SU(4) electrons at fillings 1/2, 2/3 and 11/10 of the n = 1 Landau level, in a square quantum well

Electrons with four degenerate flavours on the infinite plane are confined to the n = 1 Landau level, with ν particles per flux quantum. Lengths are in magnetic lengths ℓ, and energies in e²/ℓ. The heights z and z′ are averaged over the lowest subband of a well of width 1.5, with density ∝ sin²(πz/1.5). The pair potential is v(r) = ⟨1/√(r² + (z − z′)²)⟩, with transform v̂(k) = (2π/k)⟨exp(−k|z − z′|)⟩. The level's form factor is F = 1 − (1/2)x, with x = k². We bound ε, the least interaction energy per particle less the uniform mean field, over all flavour states, in this projected model.

Bounds are rounded outwards: lower ones and their terms down, and upper ones (the trial states' energies) up. Gaps and percentages come from the printed numbers.

The guiding centres Rⱼ have a structure factor s = ⟨|Σⱼ exp(ik·Rⱼ)|²⟩/N ≥ 0, averaged over angles and without the mean density's peak. Write x = k² and [f] = ∫s f exp(−x/2) dx. A particle has on average aₘ = 2ν − 2(−1)ᵐ + [Lₘ] ≥ 0 partners of relative angular momentum m, with Laguerre's Lₘ(x). Swapping a pair's flavours gives −(−1)ᵐ, so the SU(4) generators' structure factor, also nonnegative, has moments [Lₘ]′ = 15/2 − (5/4)aₘ for even m and −15/2 + (3/4)aₘ for odd m. With U = (1 − (1/2)x)² v̂/(4π), ε = ε₀ + [U]/2, where ε₀ = −½∫U exp(−x/2) dx = −0.36707, rounded down. Since s ≥ 0, any W ≤ U has [W] ≤ [U], and any Y ≥ 0 has [Y] ≥ 0. A certificate is a W whose moment the constraints bound from below. Interval arithmetic proves each inequality for all x > 0.

ν = 1/2.
W = 0.0501L₀ + 0.048L₂ + 0.0081L₃ = 0.1062 − 0.1203x + 0.0723x²/2 − 0.0081x³/6 ≤ U

x | 0.5 | 1 | 2.1 | 4 | 7 | 10 | 15
U | 0.3234 | 0.0939 | 0.0006 | 0.1471 | 0.6049 | 1.170 | 2.217
W | 0.0549 | 0.0207 | 0.0005 | 0.1170 | 0.5724 | 1.168 | 1.879

So [W] = 0.18 − 0.2124ν + 0.0501a₀ + 0.048a₂ + 0.0081a₃, and ε ≥ −0.36707 + 0.03690 = −0.33017.

ν = 2/3.
W = 0.044875L₀ + 0.0434L₂ + 0.0056L₃ = 0.093875 − 0.1036x + 0.0602x²/2 − 0.0056x³/6 ≤ U
Y = 0.0001L₀ ≥ 0

x | 0.5 | 1 | 2.1 | 4 | 7 | 12.7
U | 0.3234 | 0.0939 | 0.0006 | 0.1471 | 0.6049 | 1.724
W | 0.0495 | 0.0194 | 0.0004 | 0.1013 | 0.5234 | 1.721
Y | 0.0001 | 0.0001 | 0.0001 | 0.0001 | 0.0001 | 0.0001

So [W] − [Y]′ = 0.1646 − 0.18775ν + 0.045a₀ + 0.0434a₂ + 0.0056a₃, and ε ≥ −0.36707 + 0.01971 = −0.34736.

ν = 11/10. No short certificate was found that gains much.

Upper bounds come from Hartree–Fock states with full flavours and one partly filled. Uniform occupation f of a flavour gives its particles fε₀.

State | ν = 1/2 | ν = 2/3 | ν = 11/10
uniform occupation | −0.1835 | −0.2447 | −0.3370
stripes | −0.2933 (period 5.1) | −0.3156 (period 5.1) | −0.3499 (period 6.9)
triangular Wigner crystal | −0.2900 | −0.3218 (of holes) | −0.3530
triangular crystal of 2-particle bubbles | −0.2976 | −0.3199 (of holes) | −0.3442
triangular crystal of 3-particle bubbles | −0.2929 | −0.3056 (of holes) | –

Optimized lower bounds follow, first from the pair constraints up to a given m, and last with one group of them left out.

Constraints | ν = 1/2 | ν = 2/3 | ν = 11/10 | Time
s ≥ 0 alone | −0.3671 | −0.3671 | −0.3671 | –
m ≤ 1 | −0.3671 | −0.3671 | −0.3671 | 0.04 s
m ≤ 3 | −0.3301 | −0.3469 | −0.3671 | 0.05 s
m ≤ 5 | −0.3301 | −0.3469 | −0.3671 | 0.07 s
m ≤ 7 | −0.3301 | −0.3469 | −0.3671 | 0.09 s
m ≤ 11 | −0.3301 | −0.3468 | −0.3671 | 0.1 s
m ≤ 15 | −0.3300 | −0.3468 | −0.3671 | 0.2 s
m ≤ 19 | −0.3300 | −0.3468 | −0.3671 | 0.2 s
m ≤ 18 without aₘ ≥ 0 | −0.3671 | −0.3671 | −0.3671 | –
m ≤ 19 without the flavour channel | −0.3300 | −0.3468 | −0.3671 | –

With gaps relative to the best trial energy:
At ν = 1/2, −0.3300 ≤ ε ≤ −0.2976 (11%); at maximal polarization, the pair constraints of the one partly filled flavour give ε ≥ −0.3295.
At ν = 2/3, −0.3468 ≤ ε ≤ −0.3218 (7.8%); at maximal polarization, the pair constraints of the one partly filled flavour give ε ≥ −0.3387.
At ν = 11/10, −0.3671 ≤ ε ≤ −0.3530 (4.0%); at maximal polarization, the pair constraints of the one partly filled flavour give ε ≥ −0.3536.

The first amplitudes at the relaxations' optima are uncertified, and 0 means under 0.0005. They're left out for ν = 11/10.

m | 0 | 1 | 2 | 3 | 4 | 5 | 6 | 7
pseudopotential Vₘ | 0.543 | 0.404 | 0.395 | 0.307 | 0.260 | 0.230 | 0.209 | 0.193
ν = 1/2: aₘ with pair constraints | 0 | 1.37 | 0 | 0 | 0.32 | 5.48 | 0 | 1.02
in the best trial state | 0 | 1.46 | 0 | 1.64 | 0 | 2.28 | 0 | 2.47
ν = 2/3: aₘ with pair constraints | 0 | 2.36 | 0 | 0 | 3.44 | 2.40 | 0 | 0
in the best trial state | 0 | 2.14 | 0 | 2.70 | 0 | 3.04 | 0 | 2.76